Rabi model: bounds on ⟨σz⟩

A doublet (σz = ±1, σ₊ = σ₋† = |↑⟩⟨↓|) couples to an untruncated oscillator a. In units of a's quantum,
H = a†a + 0.25σz + 0.4(a + a†)(σ₊ + σ₋).
Enclose ⟨σz⟩ in the lowest of the states that H connects to |0,↓⟩ (no quanta).

Bounds are rounded outwards (lower ones down, upper ones up), and pivots are rounded down. Widths come from the printed numbers.

aσ₊ annihilates |0,↓⟩, and a†σ₊ and a†σ₋ alternately generate |0,↓⟩, |1,↑⟩, |2,↓⟩, |3,↑⟩, |4,↓⟩, …. In this chain d(n) = ⟨n|H|n⟩ and β(n) = ⟨n−1|H|n⟩², counting sites from 0.
|2j,↓⟩: d(2j) = 2j − 0.25, β(2j) = 0.16(2j).
|2j+1,↑⟩: d(2j+1) = (2j+1) + 0.25 = 2j + 1.25, β(2j+1) = 0.16(2j+1).
Thus d = −0.25, 1.25, 1.75, 3.25, 3.75, 5.25, 5.75, 7.25, … and β = 0, 0.16, 0.32, 0.48, 0.64, 0.8, 0.96, 1.12, ….

The lowest state is a trial state for H + εσz, whose lowest level therefore obeys E(ε) ≤ E(0) + ε⟨σz⟩. So E(0) is needed from above, and E(±ε) from below. The state ψ = (50, −14, 4, −1) has Σψ² = 2713 and Σdψ² = −625 + 245 + 28 + 3.25 = −348.75, and the links subtract 2(700√0.16 + 56√0.32 + 4√0.48) ≥ 628.89, so ⟨H⟩ ≤ (−348.75 − 628.89)/2713 ≤ −0.3603. Its own value of σz, (−2500 + 196 − 16 + 1)/2713 ≈ −0.855, is no bound.

For ε = 0.05, d(2j) = 2j − 0.3 and d(2j+1) = 2j + 1.3. For any weight q > 0, a link can lower the energy by at most qψ(n)² + (β/q)ψ(n−1)², by a completed square. So H ≥ diag R, with R(n) = d(n) − q(n) − β(n+1)/q(n+1) and q(0) = 0. The weights q(2j) = 0.8(2j) and q(2j+1) = 0.8(2j+1) give
R(2j) = 2j − 0.3 − 0.8(2j) − 0.2 = 0.4j − 0.5,
R(2j+1) = 2j + 1.3 − 0.8(2j+1) − 0.2 = 0.4j + 0.3.
Beyond site 3, R(n) ≥ R(4) = 0.3 ≥ x = −0.404, so there the pivots of H − x, eliminated inwards by p(n) = d(n) − x − β(n+1)/p(n+1), are at least q(n). From q(4) = 3.2, rounding down:
p(3): 3.704 − 0.64/3.2 → 3.504
p(2): 2.104 − 0.48/3.504 → 1.967
p(1): 1.704 − 0.32/1.967 → 1.5413
p(0): 0.104 − 0.16/1.5413 → 0.0001
All are positive, so E(0.05) ≥ −0.404.

For ε = −0.05, d(2j) = 2j − 0.2 and d(2j+1) = 2j + 1.2. The same q gives R(2j) = 0.4j − 0.4 and R(2j+1) = 0.4j + 0.2. Beyond site 3, R(n) ≥ R(4) = 0.4 ≥ x = −0.3182, and from q(4) = 3.2:
p(3): 3.5182 − 0.64/3.2 → 3.3182
p(2): 2.1182 − 0.48/3.3182 → 1.9735
p(1): 1.5182 − 0.32/1.9735 → 1.356
p(0): 0.1182 − 0.16/1.356 → 0.0002
So E(−0.05) ≥ −0.3182.

Hence ⟨σz⟩ ≥ (−0.404 + 0.3603)/0.05 = −0.874 and ⟨σz⟩ ≤ (−0.3603 + 0.3182)/0.05 = −0.842. With more digits in the energies:
last site kept | ε | lower | upper | width/range of σz
1 | ±0.1 | −1.01 | −0.69 | 0.16
1 | ±0.01 | −2.18 | 0.48 | 1.3
1 | ±0.001 | −14.1 | 12.4 | 13
3 | ±0.1 | −0.875 | −0.839 | 0.018
3 | ±0.01 | −0.865 | −0.852 | 0.0065
3 | ±0.001 | −0.904 | −0.813 | 0.046
7 | ±0.1 | −0.874 | −0.839 | 0.018
7 | ±0.01 | −0.8603 | −0.8569 | 0.0017
7 | ±0.001 | −0.85879 | −0.85844 | 1.8e-4

The curvature −E″(0) ≈ 0.33 adds about 0.33|ε| to the width at small ε, while errors in the energies are divided by |ε|. From the row with last site 7 and ε = ±0.001, −0.85879 ≤ ⟨σz⟩ ≤ −0.85844.